Sharing out the kinetic energy in H₆⁵⁺ as a piece of the body-centred cubic lattice

Nuclei 1–6, each of charge 1, are fixed at (0,1,0), (0,1,2), (1,0,1), (2,1,0), (2,1,2) and (3,2,1), in units of 1.2/√3. An electron in ℝ³, at distances r₁, …, r₆ from them, has H = −½Δ − 1/r₁ − … − 1/r₆ in atomic units. How well do fragments of fewer than 6 nuclei bound its ground energy E from below?

Bounds are rounded outwards (lower ones down, upper ones up). Gaps, and the percentages of them closed, come from the printed bounds.

The point group Cs makes the sites within {1,2} and {4,5} equivalent. The distances are
site | to 1 | to 2 | to 3 | to 4 | to 5 | to 6
1 | 0 | 1.39 | 1.2 | 1.39 | 1.96 | 2.30
3 | 1.2 | 1.2 | 0 | 1.2 | 1.2 | 1.96
4 | 1.39 | 1.96 | 1.2 | 0 | 1.39 | 1.2
6 | 2.30 | 2.30 | 1.96 | 1.2 | 1.2 | 0

If H is an average of Hamiltonians with charges on fewer sites, E is at least the average of their ground energies, since H's ground state is a trial state for each of these fragments. If each fragment's weight is shared among its images under Cs, it's enough to match the total charges 2 on {1,2}, 1 on {3}, 2 on {4,5} and 1 on {6}. Single atoms do best with charge 6 each and the weights 1/3, 1/6, 1/3 and 1/6, which gives E ≥ −18. For more sites, a search with linear programs picks weights, and charges in steps of 0.5. Beyond pairs it skips some sets of sites, favouring the most spread out. Pairs are certified in spheroidal coordinates, larger fragments by Birman–Schwinger.

With nearest-neighbour pairs:
−½Δ − 4/r₁ − 2/r₃ (sites 1.2 apart) ≥ −9.691, weight 1/2
−½Δ − 4/r₄ − 2/r₆ (sites 1.2 apart) ≥ −9.691, weight 1/2
The charges add up: (1/2)(4) = 2 on {1,2}; (1/2)(2) = 1 on {3}; (1/2)(4) = 2 on {4,5}; (1/2)(2) = 1 on {6}. So E ≥ −(1/2)(9.691) − (1/2)(9.691) ≥ −9.691.

With all pairs:
−½Δ − 3/r₁ − 3/r₅ (sites 1.96 apart) ≥ −6.149, weight 2/3
−½Δ − 3/r₃ − 3/r₆ (sites 1.96 apart) ≥ −6.149, weight 1/3
The charges add up: (2/3)(3) = 2 on {1,2}; (1/3)(3) = 1 on {3}; (2/3)(3) = 2 on {4,5}; (1/3)(3) = 1 on {6}. So E ≥ −(2/3)(6.149) − (1/3)(6.149) ≥ −6.149.

With triples:
−½Δ − 2/r₁ − 1.5/r₃ − 2/r₅ (sites 1.2, 1.96, 1.2 apart) ≥ −4.842, weight 22/195
−½Δ − 2/r₁ − 2/r₃ − 2.5/r₆ (sites 1.2, 2.30, 1.96 apart) ≥ −5.363, weight 2/5
−½Δ − 2/r₁ − 1.5/r₄ − 2/r₅ (sites 1.39, 1.96, 1.39 apart) ≥ −4.574, weight 16/39
−½Δ − 2.5/r₁ − 2/r₄ − 2.5/r₅ ≥ −6.360, weight 4/65
−½Δ − 2/r₃ − 2/r₄ − 2/r₅ (sites 1.2, 1.2, 1.39 apart) ≥ −5.950, weight 1/65
The charges add up: (22/195)(2) + (2/5)(2) + (16/39)(2) + (4/65)(2.5) = 2 on {1,2}; (22/195)(1.5) + (2/5)(2) + (1/65)(2) = 1 on {3}; (22/195)(2) + (16/39)(3.5) + (4/65)(4.5) + (1/65)(4) = 2 on {4,5}; (2/5)(2.5) = 1 on {6}. So E ≥ −(22/195)(4.842) − (2/5)(5.363) − (16/39)(4.574) − (4/65)(6.360) − (1/65)(5.950) ≥ −5.051.

With quadruples:
−½Δ − 1.5/r₁ − 1.5/r₂ − 1.5/r₄ − 1.5/r₅ (sites 1.39, 1.39, 1.96, 1.96, 1.39, 1.39 apart) ≥ −4.695, weight 1/3
−½Δ − 1.5/r₁ − 1.5/r₃ − 1.5/r₅ − 1.5/r₆ (sites 1.2, 1.96, 2.30, 1.2, 1.96, 1.2 apart) ≥ −4.745, weight 2/3
The charges add up: (1/3)(3) + (2/3)(1.5) = 2 on {1,2}; (2/3)(1.5) = 1 on {3}; (1/3)(3) + (2/3)(1.5) = 2 on {4,5}; (2/3)(1.5) = 1 on {6}. So E ≥ −(1/3)(4.695) − (2/3)(4.745) ≥ −4.729.

All 6 nuclei together, with 10 Sturmian shells each, give −4.5142 ≤ E ≤ −4.5087 in 2.0 s. Gaps are measured from −4.5087.
fragments | site sets tried | lower | gap/(−E) | previous gap closed | added time
atoms | 4 | −18 | 299% | – | –
nearest-neighbour pairs | 3 | −9.691 | 115% | 62% | 0.3 s
all pairs | 9 | −6.149 | 36% | 68% | 0.3 s
triples | 10 | −5.051 | 12% | 67% | 15 s
quadruples | 7 | −4.729 | 4.9% | 59% | 22 s

By weight, the chosen pairs are 1.96 apart, against 1.55 over all 15 pairs. Searching again without one pair and its equivalents takes −6.149 to −6.745 for {1,5} and −6.510 for {3,6}. The pair bound lets each fragment choose its own state, with these uncertified moments:
state | ⟨−½Δ⟩ | ⟨1/r⟩ at 1,2 | ⟨1/r⟩ at 3 | ⟨1/r⟩ at 4,5 | ⟨1/r⟩ at 6
{1,5}, charges 3, 3 | 4.11 | 1.71 | – | 1.71 | –
{3,6}, charges 3, 3 | 4.11 | – | 1.71 | – | 1.71
all 6 | 1.2 | 0.848 | 1.19 | 1.04 | 0.727
On average they pay 4.11 of kinetic energy for 10.3 of attraction, where the real state pays 1.2 for 5.7.

The nuclei repel by at least 10.28, so the −9.691 from nearest-neighbour pairs, unlike the atoms' bound, puts this geometry above −0.5, the energy of hydrogen and 5 distant bare nuclei.